Sharing the field among bonds: the XYZ model in a field on a graph of six sites and seven bonds

Each site has a spin ½ with Pauli matrices X, Y, Z, and a string is a product of these. Enclose the lowest eigenvalue E₀ of
  (a) H = −2X₁X₂ − Y₁Y₂ − 3X₂X₃ + 2Z₂Z₃ − 2X₃X₄ − Y₃Y₄ − Z₃Z₄ − 2X₃X₅ − Y₃Y₅ − Z₃Z₅ − 3X₄X₅ − Z₄Z₅ − 5X₄X₆ + Y₄Y₆ − 5X₅X₆ + Y₅Y₆ − 8Z₁ − 6Z₂ − 8Z₃ − 8Z₄ − 8Z₅ − 4Z₆
  (b) H = −2X₁X₂ + Y₁Y₂ − 2X₂X₃ + Y₂Y₃ − 3X₃X₄ + Y₃Y₄ − 2X₃X₅ − 5X₄X₅ − Y₄Y₅ − 5X₄X₆ − Y₄Y₆ − 2X₅X₆ + Y₅Y₆ − Z₅Z₆ − 2Z₁ − 2Z₂ − 8Z₃ − 8Z₄ − 4Z₅ − 2Z₆

Bounds are rounded outwards (lower ones down, upper ones up). Percentages come from the rounded numbers as printed.

(a) Giving each term its own lowest eigenvalue, E₀ ≥ −74. On one bond, ZZ = q = ±1 is conserved, so YY = −qXX and the second Z is q times the first. That leaves two anticommuting strings, so xXX + yYY + zZZ with fields −b and −b′ has the lowest level qz − √((x − qy)² + (b + qb′)²), listed below for q = 1 and then −1. Each site's field may be divided among its bonds so as to raise the total. Split H into the left sides of
  −2X₁X₂ − Y₁Y₂ − 8Z₁ − Z₂ ≥ min(−√(1² + 9²), −√(3² + 7²)) = −√82
  −3X₂X₃ + 2Z₂Z₃ − 5Z₂ − (5/2)Z₃ ≥ min(2 − √(3² + (15/2)²), −2 − √(3² + (5/2)²)) = 2 − 3√29/2
  −2X₃X₄ − Y₃Y₄ − Z₃Z₄ − 3Z₃ + (1/2)Z₄ ≥ min(−1 − √(1² + (5/2)²), 1 − √(3² + (7/2)²)) = −1 − √29/2
  −2X₃X₅ − Y₃Y₅ − Z₃Z₅ − (5/2)Z₃ + (1/2)Z₅ ≥ min(−1 − √(1² + 2²), 1 − √(3² + 3²)) = 1 − 3√2
  −3X₄X₅ − Z₄Z₅ − (11/2)Z₄ ≥ min(−1 − √(3² + (11/2)²), 1 − √(3² + (11/2)²)) = −1 − √157/2
  −5X₄X₆ + Y₄Y₆ − 3Z₄ − (9/2)Z₆ ≥ min(−√(6² + (15/2)²), −√(4² + (3/2)²)) = −3√41/2
  −5X₅X₆ + Y₅Y₆ − (17/2)Z₅ + (1/2)Z₆ ≥ min(−√(6² + 8²), −√(4² + 9²)) = −10
So E₀ ≥ −9 − 3√2 − 2√29 − 3√41/2 − √82 − √157/2 ≥ −48.9381.

For an upper bound, take these blocks side by side (unnormalized, with Z = 1 on ↑):
  7|↑↑↑⟩ + |↑↓↓⟩ on sites 1, 2 and 3, with ⟨Z₁⟩ = ⟨Z₂Z₃⟩ = 1, ⟨Z₂⟩ = ⟨Z₃⟩ = 24/25, ⟨X₃⟩ = ⟨Y₃⟩ = ⟨X₁X₂⟩ = ⟨Y₁Y₂⟩ = 0, ⟨X₂X₃⟩ = 7/25
  7|↑↑↑⟩ + 2|↑↓↓⟩ + 2|↓↑↓⟩ + |↓↓↑⟩ on sites 4, 5 and 6, with ⟨X₄⟩ = ⟨Y₄⟩ = ⟨X₅⟩ = ⟨Y₅⟩ = 0, ⟨Z₄⟩ = ⟨Z₅⟩ = 24/29, ⟨Z₆⟩ = ⟨Z₄Z₅⟩ = 21/29, ⟨X₄X₅⟩ = 11/29, ⟨X₄X₆⟩ = ⟨X₅X₆⟩ = 16/29, ⟨Y₄Y₆⟩ = ⟨Y₅Y₆⟩ = −12/29
A term's mean is the product of its parts' means in the blocks. This gives ⟨H⟩ = −3·(7/25) + 2 − (24/25)·(24/29) − (24/25)·(24/29) − 3·(11/29) − 21/29 − 5·(16/29) − 12/29 − 5·(16/29) − 12/29 − 8 − 6·(24/25) − 8·(24/25) − 8·(24/29) − 8·(24/29) − 4·(21/29) = −6701/145 ≤ −46.2137.

Hence −48.9381 ≤ E₀ ≤ −46.2137, a gap of 5.9% of the trial energy's depth below the spectrum's mean (at 0). Numerically (uncertified) E₀ ≈ −46.7284, so the lower bound has 81% of the slack.

(b) Term by term, E₀ ≥ −54. Split H into the left sides of
  −2X₁X₂ + Y₁Y₂ − 2Z₁ − (3/2)Z₂ ≥ min(−√(3² + (7/2)²), −√(1² + (1/2)²)) = −√85/2
  −2X₂X₃ + Y₂Y₃ − (1/2)Z₂ − (5/2)Z₃ ≥ min(−√(3² + 3²), −√(1² + 2²)) = −3√2
  −3X₃X₄ + Y₃Y₄ − (7/2)Z₃ − Z₄ ≥ min(−√(4² + (9/2)²), −√(2² + (5/2)²)) = −√145/2
  −2X₃X₅ − 2Z₃ ≥ min(−√(2² + 2²), −√(2² + 2²)) = −2√2
  −5X₄X₅ − Y₄Y₅ − (7/2)Z₄ − (3/2)Z₅ ≥ min(−√(4² + 5²), −√(6² + 2²)) = −√41
  −5X₄X₆ − Y₄Y₆ − (7/2)Z₄ − (3/2)Z₆ ≥ −√41
  −2X₅X₆ + Y₅Y₆ − Z₅Z₆ − (5/2)Z₅ − (1/2)Z₆ ≥ min(−1 − √(3² + 3²), 1 − √(1² + 2²)) = −1 − 3√2
So E₀ ≥ −1 − 8√2 − 2√41 − √85/2 − √145/2 ≥ −35.7506.

For an upper bound, take these blocks side by side:
  6|↑↑↑⟩ + |↑↑↓⟩ + |↑↓↑⟩ + |↑↓↓⟩ + 2|↓↓↑⟩ on sites 1, 2 and 3, with ⟨Z₁⟩ = 35/43, ⟨Z₂⟩ = 31/43, ⟨X₃⟩ = ⟨X₂X₃⟩ = 14/43, ⟨Y₃⟩ = 0, ⟨Z₃⟩ = 39/43, ⟨X₁X₂⟩ = 24/43, ⟨Y₁Y₂⟩ = −24/43, ⟨Y₂Y₃⟩ = −10/43
  7|↑↑↑⟩ + 2|↑↑↓⟩ + |↑↓↑⟩ + 3|↑↓↓⟩ + 2|↓↑↑⟩ + 2|↓↑↓⟩ + 2|↓↓↑⟩ + |↓↓↓⟩ on sites 4, 5 and 6, with ⟨X₄⟩ = ⟨Z₅⟩ = 23/38, ⟨Y₄⟩ = 0, ⟨Z₄⟩ = ⟨X₄X₆⟩ = ⟨Z₅Z₆⟩ = 25/38, ⟨X₅⟩ = 1/2, ⟨Z₆⟩ = 10/19, ⟨X₄X₅⟩ = 12/19, ⟨Y₄Y₅⟩ = −4/19, ⟨Y₄Y₆⟩ = −5/38, ⟨X₅X₆⟩ = 29/38, ⟨Y₅Y₆⟩ = −17/38
This gives ⟨H⟩ = −2·(24/43) − 24/43 − 2·(14/43) − 10/43 − 3·(14/43)·(23/38) − 2·(14/43)·(1/2) − 5·(12/19) + 4/19 − 5·(25/38) + 5/38 − 2·(29/38) − 17/38 − 25/38 − 2·(35/43) − 2·(31/43) − 8·(39/43) − 8·(25/38) − 4·(23/38) − 2·(10/19) ≤ −31.2741.

Hence −35.7506 ≤ E₀ ≤ −31.2741, a gap of 14% of the trial energy's depth below the spectrum's mean (at 0). Numerically E₀ ≈ −32.6136, so the lower bound has 70% of the slack.